Two-dimensional H in a strip of width 1.2: a lower bound from the local energy, built term by term

An electron moves in the xz plane at distance r from a nucleus of charge 1 fixed at the origin. A hard wall confines it to −0.6 ≤ z ≤ 0.6. E is the ground-state energy. In atomic units
  H = −∇²/2 + V, with V = −1/r.
A large variational calculation gives E ≈ −0.41417 (computed). The task is to prove a lower bound without a basis set.

The configurations are |z| ≤ r with −0.6 ≤ z ≤ 0.6. The lowest state is unique and has no nodes, so it is a function of r and z that is even in z. With Δ = ∇²,
  |∇r|² = 1, |∇z|² = 1, ∇r·∇z = z/r, Δr = 1/r, Δz = 0.

The local energy of φ = exp(−S) is
  W = Hφ/φ = V + ΔS/2 − |∇S|²/2.
For any state ψ of this form, integration by parts gives ⟨ψ|H − W|ψ⟩ = ∫|∇ψ − ψ∇φ/φ|²/2 ≥ 0, so E ≥ inf W (Barta's inequality). Here S must be finite inside the region. It may have cusps, but no kink across a line, which would add a delta function to W. W is concave in the coefficients of S, so optimizing them is a convex problem with one constraint for each configuration, and only a few constraints are active. Adding a multiple of f to S changes W at the rate Δf/2 − ∇S·∇f. It can raise the best bound by at most its coefficient times the sum of these rates, weighted by the active constraints' Lagrange multipliers. Limits are for ε → 0⁺. Where W diverges, the constraint is that its leading coefficient is not negative, and the rates are those of that coefficient. The rates use the printed coefficients. Multipliers and optimized values are only computed. The multipliers add up to 1, apart from those where W diverges, and negligible ones are left out. “Proved” means that W ≥ the bound, with its denominators cleared, was verified rigorously for all configurations by Bernstein subdivision. Proved bounds are rounded down, and the gaps and their percentages come from the bounds and E as printed.

Start with S = αr + β ln(0.36 − z²), for which
  W = (α − 2)/(2r) − α²/2 − β/(0.36 − z²) + 2αβz²/(r(0.36 − z²)) − 2(β² + β)z²/(0.36 − z²)².
With β = −0.4 and α = 2, E ≥ −1.71 is proved, which leaves a gap of 1.3 to the computed E.
At the optimum, the active constraints are:
  (1) r = 0.29, z = 0.29 (along +z): multiplier 1
  (2) r = ε, z = 0 (at the origin, at 90° to +z): εW → α/2 − 1, multiplier 2.1
Constraint (1) lies on r = z, where
  W = (α − 2)/(2z) − 25β/(9 − 25z²) − 1250βz²/(9 − 25z²)² − (α − 50βz/(9 − 25z²))²/2.

Each new term comes from a scan of simple ones, with constants sized from the variational wave function. Every candidate in turn is added, with all the coefficients roughly optimized, and one is picked by how much of the gap it closes, with a penalty for a long Δf. The other candidates shown are sampled afterwards, favouring those that gain, but leaving out any that beat it or nearly tie. Pairs of the candidates shown are tried too, though some may be skipped. A pair is kept only if it looks clearly better than those tried that include the term picked and have no tiny coefficient. The search also tries dropping a term that it added earlier, or changing any constant in it. These tries are reported only when they are adopted.

Round 1. About 30 candidates are tried for a term γf, including these:
  f = r² − z², Δf = 2. It makes ε²W → −2γ² at r = 1/ε, z = 0, so γ = 0.
  f = ln(0.05 + r²), Δf = 80/(1 + 20r²)².
  f = z²/(0.1 + r), Δf = 2/(0.1 + r) − 5z²/(r(0.1 + r)²) + 2z²/(0.1 + r)³.
  f = z²/(1 + r), Δf = 2/(1 + r) − 5z²/(r(1 + r)²) + 2z²/(1 + r)³.
  f = ln(0.3 + r + z) + ln(0.3 + r − z), Δf = 1/(r(0.3 + r + z)) − 2/(0.3 + r + z)² − 2z/(r(0.3 + r + z)²) + 1/(r(0.3 + r − z)) − 2/(0.3 + r − z)² + 2z/(r(0.3 + r − z)²).
  f = ln(1 + r + z) + ln(1 + r − z), Δf = 1/(r(1 + r + z)) − 2/(1 + r + z)² − 2z/(r(1 + r + z)²) + 1/(r(1 + r − z)) − 2/(1 + r − z)² + 2z/(r(1 + r − z)²).
With all the coefficients optimized again:
  f | rates at (1), (2) | weighted sum | best γ | bound
  ln(0.05 + r²) | −6.7, 0 | −6.7 | −0.025 | −1.58
  z²/(0.1 + r) | −3.4, 0 | −3.4 | −0.25 | −1.20
  z²/(1 + r) | −0.76, 0 | −0.76 | −1.7 | −0.73
  ln(0.3 + r + z) + ln(0.3 + r − z) | −1.3, 3.3 | 5.6 | 0.11 | −1.37
  ln(1 + r + z) + ln(1 + r − z) | −1.6, 1 | 0.5 | 0.75 | −1.45
Keep z²/(1 + r), so that S = αr + β ln(0.36 − z²) + γz²/(1 + r).
With γ = −1.7, β = −0.96 and α = 2.06, E ≥ −0.74 is proved, which leaves a gap of 0.33.
At the optimum, the active constraints are:
  (1) r = 0.14, z = 0 (at 90° to +z): W = −α²/2 + 25α/7 − 25β/9 + 50γ/57 − 50/7, multiplier 0.71
  (2) r = 0.395, z = 0.395 (along +z): multiplier 0.29
Constraint (1) lies on z = 0, where
  W = (α − 2)/(2r) − α²/2 − 25β/9 + γ/(1 + r).

Round 2. About 25 candidates are tried for a term δf, including these:
  f = z²/(1 + r)², Δf = 2/(1 + r)² − 10z²/(r(1 + r)³) + 6z²/(1 + r)⁴.
  f = z²/r, Δf = 2/r − 3z²/r³.
  f = ln(0.1 + z²), Δf = 2/(0.1 + z²) − 4z²/(0.1 + z²)².
  f = ln(0.5 + r²), Δf = 8/(1 + 2r²)².
  f = r², Δf = 4. It makes ε²W → −2δ² at r = 1/ε, z = 0, so δ = 0.
  f = ln(1 + r), Δf = 1/(r(1 + r)) − 1/(1 + r)².
With all the coefficients optimized again:
  f | rates at (1), (2) | weighted sum | best δ | bound
  z²/(1 + r)² | 0.77, −1.5 | 0.11 | 0.18 | −0.72
  z²/r | 7.1, −6.2 | 3.2 | 0.0040 | −0.72
  ln(0.1 + z²) | 10, −16 | 2.5 | 0.025 | −0.70
  ln(0.5 + r²) | 2.6, −3.6 | 0.80 | 0.097 | −0.66
  ln(1 + r) | 0.94, −2.9 | −0.17 | −0.52 | −0.64
Keep ln(1 + r), so that S = αr + β ln(0.36 − z²) + γz²/(1 + r) + δ ln(1 + r).
With δ = −0.5, γ = −1.7, β = −0.921 and α = 2.5, E ≥ −0.65 is proved, which leaves a gap of 0.24.
At the optimum, the active constraints are:
  (1) r = 0.24, z = 0 (at 90° to +z): multiplier 0.75
  (2) r = 0.41, z = 0.41 (along +z): multiplier 0.25
  (3) r = ε, z = 0 (at the origin, at 90° to +z): εW → α/2 + δ/2 − 1, multiplier 2.1

Round 3. About 25 candidates are tried for a term ηf, including these:
  f = ln(0.2 + r²), Δf = 20/(1 + 5r²)².
  f = z⁴/(0.3 + r)², Δf = 12z²/(0.3 + r)² − 18z⁴/(r(0.3 + r)³) + 6z⁴/(0.3 + r)⁴.
  f = z²/(0.2 + r²), Δf = 2/(0.2 + r²) − 12z²/(0.2 + r²)² + 8r²z²/(0.2 + r²)³.
  f = z²/r.
  f = ln(0.05 + r²).
One more from the sample is left out, because its weighted sum of rates is unreliable.
With all the coefficients optimized again:
  f | rates at (1), (2), (3) | weighted sum | best η | bound
  ln(0.2 + r²) | 2.1, −8.7, 0 | −0.6 | no gain (meaning under about 1% of what is left to gain)
  z⁴/(0.3 + r)² | 0, −1.4, 0 | −0.35 | −0.33 | −0.538
  z²/(0.2 + r²) | 3.9, −8.8, 0 | 0.73 | 0.054 | −0.617
  z²/r | 4.2, −6.5, 1 | 3.6 | no gain
  ln(0.05 + r²) | −0.72, −18, 0 | −5.0 | no gain
Keep z⁴/(0.3 + r)², so that S = αr + β ln(0.36 − z²) + γz²/(1 + r) + δ ln(1 + r) + ηz⁴/(0.3 + r)².
With η = −0.33, δ = −0.56, γ = −1.83, β = −0.997 and α = 2.56, E ≥ −0.539 is proved, which leaves a gap of 0.12.
At the optimum, the active constraints are:
  (1) r = 0.183, z = 0.142 (at 39° to +z): multiplier 0.76
  (2) r = 1.3, z = 0 (at 90° to +z): multiplier 0.19
  (3) r = 0.494, z = 0.494 (along +z): multiplier 0.05
  (4) r = ε, z = 0 (at the origin, at 90° to +z): εW → α/2 + δ/2 − 1, multiplier 1

Round 4. About 25 candidates are tried for a term ζf, including these:
  f = z²/(0.3 + r), Δf = 2/(0.3 + r) − 5z²/(r(0.3 + r)²) + 2z²/(0.3 + r)³.
  f = ln(0.3 + r + z) + ln(0.3 + r − z).
  f = z², Δf = 2.
  f = z⁴/(1 + r)², Δf = 12z²/(1 + r)² − 18z⁴/(r(1 + r)³) + 6z⁴/(1 + r)⁴.
  f = ln(0.3 + r), Δf = 1/(r(0.3 + r)) − 1/(0.3 + r)².
With all the coefficients optimized again:
  f | rates at (1), (2), (3), (4) | weighted sum | best ζ | bound
  z²/(0.3 + r) | 0.090, 0.63, −8.4, 0 | −0.23 | −0.085 | −0.531
  ln(0.3 + r + z) + ln(0.3 + r − z) | −2.3, −3.2, −12, 3.3 | 0.34 | no gain
  z² | 0.43, 1, −8.4, 0 | 0.097 | 0.38 | −0.520
  z⁴/(1 + r)² | 0.0597, 0, −1.35, 0 | −0.022 | −0.22 | −0.534
  ln(0.3 + r) | −1.47, −1.40, −11.5, 1.67 | −0.29 | no gain
Keep z², so that S = αr + β ln(0.36 − z²) + γz²/(1 + r) + δ ln(1 + r) + ηz⁴/(0.3 + r)² + ζz².
With ζ = 0.4, η = −0.5, δ = −0.69, γ = −2.3, β = −0.98 and α = 2.69, E ≥ −0.523 is proved, which leaves a gap of 0.11.
At the optimum, the active constraints are:
  (1) r = 0.271, z = 0.147 (at 57° to +z): multiplier 0.91
  (2) r = 0.47, z = 0.47 (along +z): multiplier 0.08
  (3) r = 2, z = 0 (at 90° to +z): multiplier 0.01
  (4) r = ε, z = 0 (at the origin, at 90° to +z): εW → α/2 + δ/2 − 1, multiplier 2.1

Round 5. About 20 candidates are tried for a term κf, including these:
  f = z⁴/(0.1 + r)², Δf = 12z²/(0.1 + r)² − 18z⁴/(r(0.1 + r)³) + 6z⁴/(0.1 + r)⁴.
  f = z²/r.
  f = ln(0.1 + r), Δf = 1/(r(0.1 + r)) − 1/(0.1 + r)².
  f = ln(0.3 + r + z) + ln(0.3 + r − z).
One more from the sample is left out, because its weighted sum of rates is unreliable.
With all the coefficients optimized again:
  f | rates at (1), (2), (3), (4) | weighted sum | best κ | bound
  z⁴/(0.1 + r)² | 0.61, −5.4, 0, 0 | 0.12 | 0.30 | −0.494
  z²/r | 1.0, −8.8, 0.5, 1 | 2.3 | no gain
  ln(0.1 + r) | −5.1, −13, −1.2, 5 | 4.8 | 0.0027 | −0.514
  ln(0.3 + r + z) + ln(0.3 + r − z) | −6.10, −9.38, −2.30, 3.33 | 0.67 | 0.0035 | −0.518
Keep z⁴/(0.1 + r)², so that S = αr + β ln(0.36 − z²) + γz²/(1 + r) + δ ln(1 + r) + ηz⁴/(0.3 + r)² + ζz² + κz⁴/(0.1 + r)².
With κ = 0.3, ζ = 0.6, η = −1.2, δ = −0.7, γ = −2.59, β = −0.9986 and α = 2.702, E ≥ −0.497 is proved, which leaves a gap of 0.083.

So far, S = 2.702r − 0.9986 ln(0.36 − z²) − 2.59z²/(1 + r) − 0.7 ln(1 + r) − 1.2z⁴/(0.3 + r)² + 0.6z² + 0.3z⁴/(0.1 + r)²
gives E ≥ −0.497. The gap is 6.4% of the first one. Optimized, all the terms give −0.494, and leaving out one that was added earlier would give:
  without z²/(1 + r): −0.83
  without ln(1 + r): −0.65
  without z⁴/(0.3 + r)²: −0.556
  without z²: −0.536

The search went further. Those steps are left out, as each gained little or was not proved, but they did lead to a better bound. The best one proved is E ≥ −0.484, which leaves a gap of 0.070, and comes from
  S = 2.74r − 0.9975 ln(0.36 − z²) − 2.55z²/(1 + r) − 0.74 ln(1 + r) − 1.53z⁴/(0.3 + r)² + 0.76z² + 0.36z⁴/(0.1 + r)² − 0.02 ln(0.1 + z²).